Freezing one spin at a time: a lower bound for a C₁₄H₁₄ dication with one hexagon in the Hubbard model

The neutral parent is C₁₄H₁₄, with the SMILES C=CC(=C)C=C1C=CC(=C)C=C1C=C. Its 14 carbons, numbered in that order, have one π orbital each, and the 14 bonds are 1–2–3–4, 5–6–7–8–9–10, 11–12–13–14, 3–5, 6–12 and 9–11. The Hamiltonian is H = −t Σ hᵢⱼ + U Σ nᵢ↑nᵢ↓, where hᵢⱼ = Σσ (c†ᵢσ cⱼσ + h.c.) hops along a bond. Here t = 1 and U = 3, so energies are in units of t.

We bound E₀, the lowest energy of this finite lattice model with 12 π electrons, from below using only 14×14 matrices.

Bounds are rounded outwards (lower ones down, upper ones up), unless marked “about”. Gaps and percentages come from the printed numbers.

The Hückel levels are ±2.310, ±1.886, ±1.541, ±1.279, ±0.786, ±0.655 and ±0.226, so 12 free electrons close a shell below a gap of 0.429. Minimizing the one-body part and the interaction separately gives about −16.91. From above, the best determinant found, with Sᶻ = 1, gives −9.572 and a matrix-product state of bond dimension 200 gives E₀ ≤ −11.133, a correlation energy of 1.561.

Every multiplet has a state with six electrons of each spin. Write H = H↑ + H↓, where H↑ has the up spins' one-body terms and half of the interaction. The down electrons don't move in H↑ (a Falicov–Kimball model), so its minimum is found by freezing them on six atoms, raising those by 1.5, and filling the lowest six levels. H↓ has the same minimum. There are 3,003 patterns, and all were bounded in interval arithmetic in 0.3 s. These are the lowest eight and the highest two. A bond is cut if just one of its ends holds a frozen electron.

frozen on | equivalent patterns | bonds cut | moving electrons there | energy ≥
{2, 4, 5, 10, 11, 14} | 1 | 9 | 0.99 | −6.1829
{2, 4, 5, 7, 10, 14} | 1 | 9 | 0.97 | −6.1740
{2, 4, 5, 8, 10, 11} | 1 | 10 | 1.01 | −6.1717
{4, 5, 8, 10, 11, 13} | 1 | 10 | 1.02 | −6.1594
{4, 5, 8, 10, 11, 14} | 1 | 9 | 1.02 | −6.1582
{4, 5, 7, 10, 12, 14} | 1 | 10 | 1.01 | −6.1576
{2, 4, 5, 8, 10, 14} | 1 | 9 | 1.01 | −6.1510
{2, 4, 5, 10, 12, 14} | 1 | 10 | 1.01 | −6.1481
{6, 7, 8, 12, 13, 14} | 1 | 3 | 1.51 | −5.1392
{5, 6, 7, 8, 11, 12} | 1 | 4 | 1.60 | −5.1243

With {2, 4, 5, 10, 11, 14} frozen, the filled levels are −2.086, −1.420, −1.265, −0.921, −0.337 and −0.155, and the next is 0.712. Before rounding, the filled levels add up to the table's first energy, so E₀ ≥ 2×(−6.1829) = −12.3658. That closes 79% of the distance from −16.91 to the upper bound and leaves 79% of the correlation energy.

Nothing yet makes the frozen and the moving electrons share one density, as the two spins do at Sᶻ = 0 in any multiplet. Adding Σ wᵢ(nᵢ↑ − nᵢ↓) to H↑ and subtracting it from H↓ leaves H unchanged, and keeps the halves mirror images. A moving electron now pays wᵢ and a frozen one −wᵢ. The table gives densities per spin and atom for the pattern above, each rounded on its own, and tuned values of w, with w₁ = 0.

atom | frozen | moving | trial state | w
1 | 0 | 0.82 | 0.47 | 0
2 | 1 | 0.23 | 0.48 | 0.06
3 | 0 | 0.71 | 0.42 | 0.08
4 | 1 | 0.12 | 0.39 | −0.07
5 | 1 | 0.17 | 0.37 | −0.02
6 | 0 | 0.57 | 0.42 | 0.09
7 | 0 | 0.55 | 0.45 | 0.05
8 | 0 | 0.52 | 0.44 | 0.04
9 | 0 | 0.63 | 0.43 | 0.11
10 | 1 | 0.10 | 0.35 | −0.09
11 | 1 | 0.21 | 0.41 | 0.02
12 | 0 | 0.52 | 0.43 | 0.08
13 | 0 | 0.70 | 0.47 | 0.06
14 | 1 | 0.16 | 0.46 | −0.02

lowest patterns now | bonds cut | filled levels' sum ≥ | Σw over the pattern | energy ≥
{1, 2, 4, 5, 9, 12} | 10 | −5.6826 | 0.16 | −5.8426
{1, 3, 4, 6, 8, 9} | 9 | −5.5918 | 0.25 | −5.8418
{2, 4, 5, 6, 8, 10} | 9 | −5.8316 | 0.01 | −5.8416
{1, 2, 4, 5, 9, 13} | 9 | −5.7005 | 0.14 | −5.8405
{2, 4, 5, 6, 10, 13} | 9 | −5.8101 | 0.03 | −5.8401
{2, 4, 5, 8, 10, 13} | 10 | −5.8601 | −0.02 | −5.8401

So E₀ ≥ 2×(−5.8426) = −11.6852, and the gap shrinks by 55%, to 35% of the correlation energy. For other U and electron numbers N the same steps give:

U | N | a lowest pattern at w = 0 | bonds cut | E₀ ≥ | with tuned w | E₀ ≤ (determinant)
−4 | 12 | {1, 3, 7, 9, 12, 14} | 13 | −32.849 | −32.628 | −30.135
0.5 | 12 | {4, 5, 8, 10, 11, 14} | 9 | −15.898 | −15.676 | −15.580
2 | 12 | {2, 4, 5, 8, 10, 11} | 10 | −13.495 | −12.917 | −11.659
4 | 12 | {2, 4, 5, 10, 11, 14} | 9 | −11.495 | −10.755 | −8.086
8 | 12 | {1, 2, 4, 5, 7, 14} | 7 | −9.606 | −8.750 | −5.499
16 | 12 | {1, 2, 4, 5, 7, 14} | 7 | −8.352 | −7.674 | −4.480
3 | 10 | {1, 2, 4, 5, 10} | 5 | −13.484 | −12.429 | −10.483
3 | 14 | {1, 3, 6, 8, 10, 11, 13} | 14 | −10.541 | −10.541 | −8.149